Weighted clusters for the spin-1 bilinear-biquadratic model on the ruby lattice, J = (1, 1), b = 0.5

Spins 1 sit on the infinite ruby lattice (3.4.6.4). Its 2D cell has six sites (A1 to A6), and A4(0,1) is A4 shifted by (0,1) cells. Each cell's twelve bonds form two symmetry classes:
class 1, J₁ = 1: A1–A3, A1–A6, A2–A4, A2–A5, A3–A6, A4–A5 (making triangles)
class 2, J₂ = 1: A1–A2, A1–A4(0,1), A2–A3(−1,0), A3–A5(0,1), A4–A6(−1,0), A5–A6 (making hexagons)
H = Σ J [Sᵢ·Sⱼ + b (Sᵢ·Sⱼ)²] counts each bond once, with b = 0.5 and ħ = 1. Bound the ground-state energy per site, e.

Bounds are rounded outwards (lower ones down, upper ones up). Unless stated otherwise, gaps and percentages come from the printed numbers.

Let c₁, c₂ be the means of ⟨S·S⟩ over each class and q₁, q₂ those of ⟨(S·S)²⟩ over each class. Then e = c₁ + c₂ + 0.5 q₁ + 0.5 q₂. One bond has S·S = −2, −1, 1 at total spin 0, 1, 2, with levels 0, −0.5, 1.5. Term by term, e ≥ −2 × 0.5 = −1.0000.

Any state bounds e from above. These repeat a unit along the given cell vectors, perhaps with commuting or disjoint gates on top, so that interval arithmetic can evaluate them on the infinite lattice.
optimized unit | repeated by | e ≤
18 unentangled spins | (1,1) (1,−2) | 0.2756
two 9-site clusters | (1,1) (1,−2) | 0.0175
two 9-site clusters joined by six 3-site gates | (1,1) (1,−2) | −0.0331

For Anderson's cluster bound, spread one cell's total couplings, 6 for c₁, 6 for c₂, 3 for q₁ and 3 for q₂, over the matching terms in a cluster, to make an operator W. Averaged over its symmetry copies, ⟨W⟩ = 6e in the ground state, so e ≥ λ/6 for its lowest eigenvalue λ. The weights can be tuned, and other terms added with weights that cancel over equivalent places, since neither changes that average. These are five of 33 clusters tried with tuned weights, each the best trade-off of bound and simplicity in its size range, except IV, picked as a weaker contrast:
I, A1 with its four neighbours: A1, A3, A6, A2, A4(0,1)
II, a square with two of its six neighbours: A1, A2, A5, A6, A3, A4
III, A1 with two of its four neighbours and five further sites: A1, A3, A6, A2(1,0), A4(1,0), A5(1,0), A5, A5(0,1)
IV, a square with four of its six neighbours: A1, A2, A5, A6, A3(−1,0), A3(0,−1), A4(1,0), A4(0,1)
V, A1 with its four neighbours and five further sites: A1, A3, A6, A2(1,0), A4(1,0), A5(1,0), A2, A4(0,1), A5, A5(0,1)

The table has certified lower bounds on e, with the number of free weights in brackets. The gap is from a row's best bound to the best trial state's energy, relative to 1.3664, that state's depth below the infinite-temperature energy 4/3.
cluster | sites | bonds by class | equal weights | tuned weights | added pair terms | added four-site terms | gap | seconds
I | 5 | 3+2 | −0.3857 | −0.2606 (2) | none free | none free | 17% | 0.1
II | 6 | 6+2 | −0.4636 | −0.2826 (2) | none free | none free | 18% | 0.3
III | 8 | 6+4 | −0.3224 | −0.1899 (8) | −0.1853 (14) | −0.1774 (28) | 11% | 2
IV | 8 | 2+6 | −0.5215 | −0.4175 (2) | none free | none free | 28% | 0.6
V | 10 | 8+6 | −0.3372 | −0.1561 (12) | −0.1536 (30) | not run | 8.8% | 31
On V, tuned weights close 60% of the gap from −0.3372 and added pair terms 0.82%. The 5 sites of I beat the 8 of IV by 0.1569.

Number the sites of V from 1 to 10. Each row's terms share its weight evenly.
for | terms | equal weight | mean in a ground state of that W | tuned weight
c₁ | 1–2, 1–3 | 1.5 | −0.327 | 3.44
c₁ | 2–3 | 0.75 | −0.930 | 1.68
c₁ | 4–5 | 0.75 | −0.673 | 0.3
c₁ | 4–6, 5–6 | 1.5 | −1.015 | 0.11
c₁ | 7–9, 8–10 | 1.5 | −1.377 | 0.47
c₂ | 1–7, 1–8 | 2 | −1.272 | 2
c₂ | 2–4, 3–5 | 2 | −0.883 | 2.04
c₂ | 2–10, 3–9 | 2 | −1.174 | 1.96
q₁ | 1–2, 1–3 | 0.75 | 1.385 | 1.44
q₁ | 2–3 | 0.375 | 1.662 | 0.69
q₁ | 4–5 | 0.375 | 1.202 | 0.27
q₁ | 4–6, 5–6 | 0.75 | 1.163 | 0.04
q₁ | 7–9, 8–10 | 0.75 | 2.183 | 0.56
q₂ | 1–7, 1–8 | 1 | 1.920 | 0.97
q₂ | 2–4, 3–5 | 1 | 1.638 | 1.01
q₂ | 2–10, 3–9 | 1 | 1.734 | 1.02
Equal weights let c₁ be −1.377 on 7–9 but −0.327 on the equivalent 1–2. Tuning gives these two terms the weights 0.24 and 1.7, and both means become −0.793 in a mixture of the tuned W's lowest states. For total Sᶻ = 0, 1, 2, 3, 4, W's lowest levels are −0.9368, −0.9368, −0.8970, −0.7841, −0.6923, and no other sector goes below the least of them. With these rounded weights, interval Cholesky factorization proves W ≥ −0.9369, so e ≥ −0.1562. The table's −0.1561 comes from a separate certificate, with the weights tuned to seven decimals.

That optimum still tells apart operators that the lattice makes equivalent. Added terms equalize the sets (a), (b) and (c) in turn, each the best of up to four tried, using five of the 18 further free weights.
set | added terms | mean just before its turn | weight
(a) | S·S on 4–10, 5–9 | 0.310 | 0.035
(a) | S·S on 7–8 | 0.228 | −0.035
(b) | S·S on 1–4, 1–5 | 0.162 | 0.076
(b) | S·S on 2–6, 3–6 | 0.139 | −0.132
(b) | S·S on 2–7, 3–8 | 0.199 | 0.106
(b) | S·S on 2–9, 3–10 | 0.179 | −0.05
(c) | S·S on 4–7, 5–8 | −0.164 | 0.042
(c) | S·S on 9–10 | −0.366 | −0.042
The 16 earlier weights are now 3.415, 1.73, 0.263, 0.117, 0.475, 1.984, 2.053, 1.963, 1.366, 0.751, 0.248, 0.069, 0.566, 0.97, 1.02, 1.01. With this rounding, W ≥ −0.9258, so e ≥ −0.1543, a gain of 0.0019. With unrounded weights, the three steps bring 23%, 34% and 43% of the gain. The table's −0.1536 comes from a separate certificate, with all 30 free weights tuned to seven decimals.

The best lower bound is the table's entry for V with added pair terms, whose certificate isn't printed. So −0.1536 ≤ e ≤ −0.0331, which is 0.3087 to 0.4292 below the unentangled state's 0.2756. Diagonalizing 12 sites with periods (1,0) (1,−2) gives an uncertified −0.1509.
uncertified mean | optimum of cluster V | best trial state | difference × coefficient in e
c₁ | −0.7950 | −0.7951 | −0.0001
c₂ | −0.8073 | −0.7708 | 0.0365
q₁ | 1.2777 | 1.3405 | 0.0314
q₂ | 1.6198 | 1.7251 | 0.0527
The last column adds up to 0.1205, which is cluster V's gap.

Retuning cluster III, without added terms, at other values of b gives these bounds, beside its uncertified means:
b | e ≥ | c₁ | c₂ | q₁ | q₂
−0.1 | −2.4241 | −0.64 | −1.37 | 1.64 | 2.49
0.1 | −1.6142 | −0.68 | −1.33 | 1.57 | 2.38
0.3 | −0.8517 | −0.74 | −1.21 | 1.47 | 2.17
0.7 | 0.3328 | −0.69 | −0.68 | 1.19 | 1.25
0.9 | 0.8055 | −0.65 | −0.62 | 1.14 | 1.16
1.3 | 1.6951 | −0.58 | −0.54 | 1.08 | 1.08
Used as a trial state at another b, the original ground state has energy e + (q₁ + q₂)(b − 0.5), which can't be below that row's bound. Since e ≤ −0.0331, b = 1.3 gives q₁ + q₂ ≥ (1.6951 + 0.0331)/0.8 ≥ 2.160 and b = 0.1 gives q₁ + q₂ ≤ (−1.6142 + 0.0331)/(−0.4) ≤ 3.953.